The spinless Salpeter equation for two quarks of mass 5 GeV in the smeared Cornell potential

In the continuum in three dimensions (ħ = c = 1, r in GeV⁻¹), H = 2√(p² + 25) + V(r), with V = −0.6 erf(2r)/r + 0.18r. Bound the lowest level E for ℓ = 0, 1 and 3. Gaps are relative to the kinetic energy, without the rest mass.

Bounds are rounded outwards (lower ones down, upper ones up). Gaps and other percentages come from the printed numbers.

Two local substitutes for the root give lower bounds. One is Herbst's inequality, which in the sector ℓ is |p| ≥ C/r with C = 2Γ(ℓ/2 + 1)²/Γ(ℓ/2 + ½)². It's applied after √(p² + 25) ≥ s|p| + 5√(1 − s²) for any s in [0, 1]. The other uses that the square root is operator monotone: for any φ(r), 25 + p² ≥ M = 25 + φ′ + (2ℓ + 2)φ/r − φ², so H ≥ V + 2√M if M ≥ 0. From above, the root lies below each tangent (25 + p² + μ²)/(2μ), which gives a Schrödinger operator, and Ritz's method can take it exactly in momentum space. All bounds are proved in interval arithmetic. Brackets show the gap to the best bound on the other side.

For ℓ = 0, where the kinetic energy is about 0.348 (uncertified):
- With C = 2/π and s = 0.25, V + 0.5C/r ≥ −0.2851, with its minimum at r ≈ 0.51, and the mass adds about 9.6825, so E ≥ 9.397 (136%).
- φ = 2.1r/(0.5 + r) gives M = 25 + 6.3/(0.5 + r) − 2.1r/(0.5 + r)² − 4.41r²/(0.5 + r)² and E ≥ 9.838 (8.9%), tightest at r ≈ 0.81.
- φ = 2.7r/(0.5 + r) − 0.46r/√(0.04 + r²) gives M = 25 − 1.38/√(0.04 + r²) + 8.1/(0.5 + r) − 0.2116r²/(0.04 + r²) + 2.484r²/((0.5 + r)√(0.04 + r²)) − 2.7r/(0.5 + r)² − 7.29r²/(0.5 + r)² + 0.46r²/(0.04 + r²)^(3/2) and E ≥ 9.8598 (2.7%), tightest at r ≈ 0.58 and 1.8.
- The best φ solves a Klein–Gordon problem: a validated node count shows 25 + p² ≥ max(9.86881 − V, 0)²/4, so E ≥ 9.86881 (0.076%).
- The nonrelativistic tangent μ = 5 adds 10 to the level of p²/5 + V, at most −0.119448, so E ≤ 9.88056 (3.4%).
- The tangent μ = 5.17 adds about 10.005590 to the level of p²/5.17 + V, at most −0.130763, so E ≤ 9.87483 (1.7%).
- The radial function e^(−1.4r) has ⟨V⟩ ≈ −0.479465 and ⟨p²⟩ = 1.96, so Jensen's inequality would put its kinetic term below 10.384604. Its momentum density, ∝ p²/(p² + 1.96)⁴, gives about 10.369463, so E ≤ 9.89000 (6.1%).
- Polynomials of 4, 6 and 8 terms times e^(−3r) give E ≤ 9.8694087, 9.8690736 and 9.8690735 (1.5 s).
So 9.86881 ≤ E ≤ 9.8690735, a gap of 0.076%. The last Ritz step gained under 0.1% of that.

For ℓ = 1, where the kinetic energy is about 0.356 (uncertified):
- With C = π/2 and s = 0.27, V + 0.54C/r ≥ 0.4231, with its minimum at r ≈ 1.2, and the mass adds about 9.6286, so E ≥ 10.051 (64%).
- φ = 2.18r/(1 + r) gives M = 25 + 10.9/(1 + r) − 2.18r/(1 + r)² − 4.7524r²/(1 + r)² and E ≥ 10.258 (5.9%), tightest at r ≈ 0.48 and 2.4.
- φ = 2.07r/(1 + r) + 0.4e^(−2r) gives M = 25 + 10.35/(1 + r) − 2.07r/(1 + r)² − 4.2849r²/(1 + r)² + 1.6e^(−2r)/r − 0.8e^(−2r) − 1.656r e^(−2r)/(1 + r) − 0.16e^(−4r) and E ≥ 10.2707 (2.4%), tightest at r ≈ 0.79 and 2.0.
- The best φ gives E ≥ 10.27906 (0.031%).
- The nonrelativistic tangent μ = 5 adds 10 to the level of p²/5 + V, at most 0.288871, so E ≤ 10.28888 (2.8%).
- The tangent μ = 5.18 adds about 10.006255 to the level of p²/5.18 + V, at most 0.276617, so E ≤ 10.28288 (1.1%).
- The radial function r e^(−1.4r) has ⟨V⟩ ≈ −0.087235 and ⟨p²⟩ = 1.96, so Jensen's inequality would put its kinetic term below 10.384604. Its momentum density, ∝ p⁴/(p² + 1.96)⁶, gives about 10.377034, so E ≤ 10.28980 (3.0%).
- Polynomials of 4, 6 and 8 terms times r e^(−3r) give E ≤ 10.2821231, 10.2791726 and 10.2791710 (1.7 s).
So 10.27906 ≤ E ≤ 10.2791710, a gap of 0.031%. The last Ritz step gained 1.4% of that.

For ℓ = 3, where the kinetic energy is about 0.392 (uncertified):
- With C = 9π/8 and s = 0.26, V + 0.52C/r ≥ 0.944, with its minimum at r ≈ 2.6, and the mass adds about 9.6561, so E ≥ 10.600 (35%).
- φ = 1.8r/(1 + r) gives M = 25 + 16.2/(1 + r) − 1.8r/(1 + r)² − 3.24r²/(1 + r)² and E ≥ 10.711 (6.7%), tightest at r ≈ 2.9.
- φ = 2.52r/(1 + r) − 0.763r e^(−0.5r) gives M = 25 + 22.68/(1 + r) − 6.867e^(−0.5r) + 0.3815r e^(−0.5r) − 2.52r/(1 + r)² − 6.3504r²/(1 + r)² + 3.84552r²e^(−0.5r)/(1 + r) − 0.582169r²e^(−r) and E ≥ 10.7357 (0.38%), tightest at r ≈ 3.3.
- The best φ gives E ≥ 10.737174 (0.0078%).
- The nonrelativistic tangent μ = 5 adds 10 to the level of p²/5 + V, at most 0.7467047, so E ≤ 10.746705 (2.4%).
- The tangent μ = 5.2 adds about 10.0076923 to the level of p²/5.2 + V, at most 0.7316122, so E ≤ 10.739305 (0.54%).
- The radial function r³ e^(−1.4r) has ⟨V⟩ ≈ 0.3686195 and ⟨p²⟩ = 1.96, so Jensen's inequality would put its kinetic term below 10.3846040. Its momentum density, ∝ p⁸/(p² + 1.96)¹⁰, gives about 10.3809515, so E ≤ 10.749571 (3.2%).
- Polynomials of 4, 6 and 8 terms times r³ e^(−2r) give E ≤ 10.7373972, 10.7372076 and 10.7372045 (1.8 s).
So 10.737174 ≤ E ≤ 10.7372045, a gap of 0.0078%. The last Ritz step gained 10% of that.

The step from ℓ = 0 to ℓ = 1 is therefore between 0.40998 and 0.41037 GeV.